Free energy of a mixed-spin Heisenberg cluster of five sites

Quantum spins a, c, d, e of size 3/2 and b of size 1 have H = ΣJ S·S′ = a·b + b·c + b·d + b·e + 3 (a·e + c·d + d·e). With ħ and Boltzmann's constant 1, bound F = −T ln Z at T = 8.

Bounds are rounded outwards (lower ones down, upper ones up), and the gaps between them come from the printed numbers.

There are 4⁴ × 3 = 768 states. With X = S(S + 1) = 15/4 and 2, the means mₙ of Hⁿ over them are m₁ = 0, m₂ = ΣJ²XX′/3 = (4×2×(15/4) + 3×9×(15/4)²)/3 = 2185/16 and, with three triangles, abe, bcd and bde, m₃ = (2/3)ΣΠ(JX) − ΣJ³XX′/6 = (2/3)(3×675/8) − (18705/16)/6 = −835/32. Exact integer traces give the next ones as 12130065/256, −4059745/256, 94132619945/4096.

Adding angular momenta, b·(a + c + d + e) ≥ −7, 3 e·(a + d) ≥ −18 and 3 c·d ≥ −45/4, so H ≥ −145/4. Parallel spins give the ceiling 105/4.

Z/768 is the mean over the spectrum of φ(x) = exp(−(1/8)x), whose derivatives alternate in sign. A Gauss, Radau or Lobatto rule replaces the spectrum by a few weighted nodes with the same first K moments. It fixes none, one or both of those two ends as nodes, and the others are the roots of an orthogonal polynomial. By Hermite's remainder it overestimates Z if it has a node at −145/4, and otherwise underestimates it.
K = 2: Radau gives (437/4642) φ(−145/4) + 0.9059 φ(437/116) ≈ 8.743 + 0.566, so F ≥ −70.999.
   Radau gives 0.8346 φ(−437/84) + (437/2642) φ(105/4) ≈ 1.5992 + 0.0062, so F ≤ −56.937.
K = 3: Lobatto gives 0.0431911 φ(−145/4) + 0.8443 φ(−1.644) + 0.1125 φ(105/4) ≈ 4.0114 + 1.0369 + 0.0042, so F ≥ −66.110.
   Gauss, from the roots of 6992x² + 1336x − 954845, gives 0.49591 φ(−11.782) + 0.5041 φ(11.59) ≈ 2.163 + 0.118, so F ≤ −59.747.
K = 4: Radau, from the roots of x² − 6.3236x − 112.02, gives 0.017147 φ(−145/4) + 0.60395 φ(−7.884) + 0.37890 φ(14.21) ≈ 1.593 + 1.618 + 0.064, so F ≥ −62.641.
   Radau, from the roots of x² + 10.096148x − 85.032539, gives 0.3185225 φ(−15.56071) + 0.62218 φ(5.4646) + 0.059294 φ(105/4) ≈ 2.22783 + 0.31424 + 0.00223, so F ≤ −60.621.
K = 5: Lobatto, from the roots of x² + 4.300x − 94.56, gives 0.008145 φ(−145/4) + 0.41768 φ(−12.109) + 0.5270 φ(7.809) + 0.04713 φ(105/4) ≈ 0.7565 + 1.8976 + 0.1986 + 0.0018, so F ≥ −61.542.
   Gauss, from the roots of x³ + 0.1128210x² − 346.9483x + 10.68663, gives 0.1965457 φ(−18.69838) + 0.60639 φ(0.030802) + 0.19706 φ(18.555) ≈ 2.03488 + 0.60406 + 0.01938, so F ≤ −60.971.
K = 6: Radau, from the roots of x³ − 7.52291x² − 298.663x + 866.042, gives 0.004089 φ(−145/4) + 0.282786 φ(−15.4449) + 0.5675 φ(2.777) + 0.1456 φ(20.19) ≈ 0.380 + 1.949 + 0.401 + 0.012, so F ≥ −61.220.
   Radau, from the roots of x³ + 14.108x² − 205.65x − 1179.3, gives 0.12094 φ(−21.187) + 0.5025 φ(−4.718) + 0.3426 φ(11.80) + 0.03397 φ(105/4) ≈ 1.7090 + 0.9063 + 0.0784 + 0.0013, so F ≤ −61.081.

Twenty traces took 0.4 s. Gaps are relative to −T ln 768 − F, which is 7.96 at the last row's midpoint, and K = 11 is skipped.
K | F ≥ | F ≤ | gap
6 | −61.220 | −61.081 | 1.7%
7 | −61.135 | −61.106 | 0.36%
8 | −61.1188 | −61.1132 | 0.070%
9 | −61.11512 | −61.11427 | 0.011%
10 | −61.11464 | −61.11450 | 0.0018%
12 | −61.1145335 | −61.1145311 | 3.0×10⁻⁵%
For the lower bound at K = 6, the bond-by-bond floor −175/4 gives −61.294, and the floor −28.12 from a certified diagonalization gives −61.156.

The susceptibility has χT = tr M²e^(−H/T)/Z, with M = ΣSᶻ. The same rules bound that trace, on the spectrum weighted by M², and it is divided by the opposite bound on Z. The mean of M² over all states is ΣX/3 = 17/3, that of M²H is (2/9)ΣJXX′ = 835/24, and higher powers of H give 23255/24, 5123725/384, 293237995/768, 42029104855/6144. With K = 12:
T | F ≥ | F ≤ | χT ≥ | χT ≤
32 | −214.729 | −214.728 | 4.676 | 4.677
16 | −110.499 | −110.498 | 3.880 | 3.881
8 | −61.115 | −61.114 | 2.769 | 2.770
4 | −40.080 | −40.077 | 1.679 | 1.682
2 | −32.63 | −32.32 | 0.82 | 1.31